A two-dimensional donor in a magnetic field, with a flux line: moment bounds

In effective atomic units H = ½(p + A)² − 1/r in the continuum plane, with A_φ = 0.1r + 0.25/r and no spin. Enclose E, the lowest level that goes as e^(imφ) with m = 0 and vanishes at the origin.

Bounds are rounded outwards (lower ones down, upper ones up). Gaps and percentages come from the printed numbers.

The radial potential is 0.03125/r² − 1/r + 0.025 + 0.005r². Without the charge, the lowest radial function is g = r^(1/4) exp(−0.05r²), at 0.15. Write E = 0.15 − b. Then b > 0, and dropping the r² term gives b ≤ 73/72.

The true radial function ψ is positive, so μⱼ = ∫rʲgψ dr are moments of a positive measure. Testing the equation against rʲg gives (b + 0.1j)μⱼ₊₁ = μⱼ + ½j(j + 1/2)μⱼ₋₁. From μ₀ = 1,
  μ₁ = 1/b
  μ₂ = (μ₁ + (3/4)μ₀)/(b + 0.1) = (20 + 15b)/[2b(1 + 10b)]
  μ₃ = (μ₂ + (5/2)μ₁)/(b + 0.2) = (125 + 325b)/[2b(1 + 10b)(1 + 5b)]
  μ₄ = (μ₃ + (21/4)μ₂)/(b + 0.3) = (4600 + 18575b + 7875b²)/[4b(1 + 10b)(1 + 5b)(3 + 10b)]
  μ₅ = (μ₄ + 9μ₃)/(b + 0.4) = (56750 + 293125b + 331875b²)/[4b(1 + 10b)(1 + 5b)(3 + 10b)(2 + 5b)]
  μ₆ = (μ₅ + (55/4)μ₄)/(b + 0.5) = (733000 + 4480750b + 7301875b² + 2165625b³)/[8b(1 + 10b)(1 + 5b)(3 + 10b)(2 + 5b)(1 + 2b)]

So every Hankel determinant of the moments is positive. Each is cleared of positive factors here, and solved within the interval left so far.
  μ₀μ₂ − μ₁²: −2 + 15b² > 0, so b ≥ 0.36514.
  μ₁μ₃ − μ₂²: −6 + 22b + 131b² − 45b³ > 0, which gains nothing at this precision.
  3×3, from μ₀ to μ₄: −32 + 76b + 390b² − 6165b³ − 21375b⁴ + 3625b⁵ + 50625b⁶ > 0, so b ≥ 0.72285.
  3×3, from μ₁ to μ₅: −68 − 4752b − 74362b² − 118875b³ + 1611450b⁴ + 5729500b⁵ + 2292500b⁶ − 5990625b⁷ > 0, which gains nothing at this precision.
  4×4, from μ₀ to μ₆: −4144 − 87104b − 697832b² − 2797960b³ + 3900480b⁴ + 115731680b⁵ + 437099825b⁶ − 351355750b⁷ − 5812498125b⁸ − 12286462500b⁹ − 3839390625b¹⁰ + 13769531250b¹¹ + 11295703125b¹² > 0, so b ≥ 0.94442.

Exact root isolation continues this, with abs(b) taken at the last upper bound:
last moment | degree in b | b ≥ | b ≤ | gap/abs(b) | seconds
μ₂ | 2 | 0.36 | 1.02 | 0.65 | <0.001
μ₃ | 3 | 0.36 | 1.02 | 0.65 | <0.001
μ₄ | 6 | 0.72 | 1.02 | 0.30 | 0.002
μ₅ | 7 | 0.72 | 1.02 | 0.30 | 0.004
μ₆ | 12 | 0.944 | 1.014 | 0.069 | 0.005
μ₇ | 14 | 0.944 | 1.014 | 0.069 | 0.007
μ₈ | 20 | 0.998 | 1.014 | 0.016 | 0.01
μ₉ | 22 | 0.998 | 1.013 | 0.015 | 0.02
μ₁₀ | 30 | 1.0065 | 1.0125 | 0.0060 | 0.03
μ₁₁ | 33 | 1.0065 | 1.0084 | 0.0019 | 0.05
μ₁₂ | 42 | 1.00766 | 1.00835 | 6.8e-4 | 0.07
μ₁₃ | 45 | 1.00766 | 1.00788 | 2.2e-4 | 0.1
μ₁₄ | 56 | 1.007799 | 1.007874 | 7.4e-5 | 0.2
So −0.857874 ≤ E ≤ −0.857799. First-order theory gives b ≈ √0.1·Γ(3/4)/Γ(5/4) ≈ 0.4275, which understates the binding by 58%.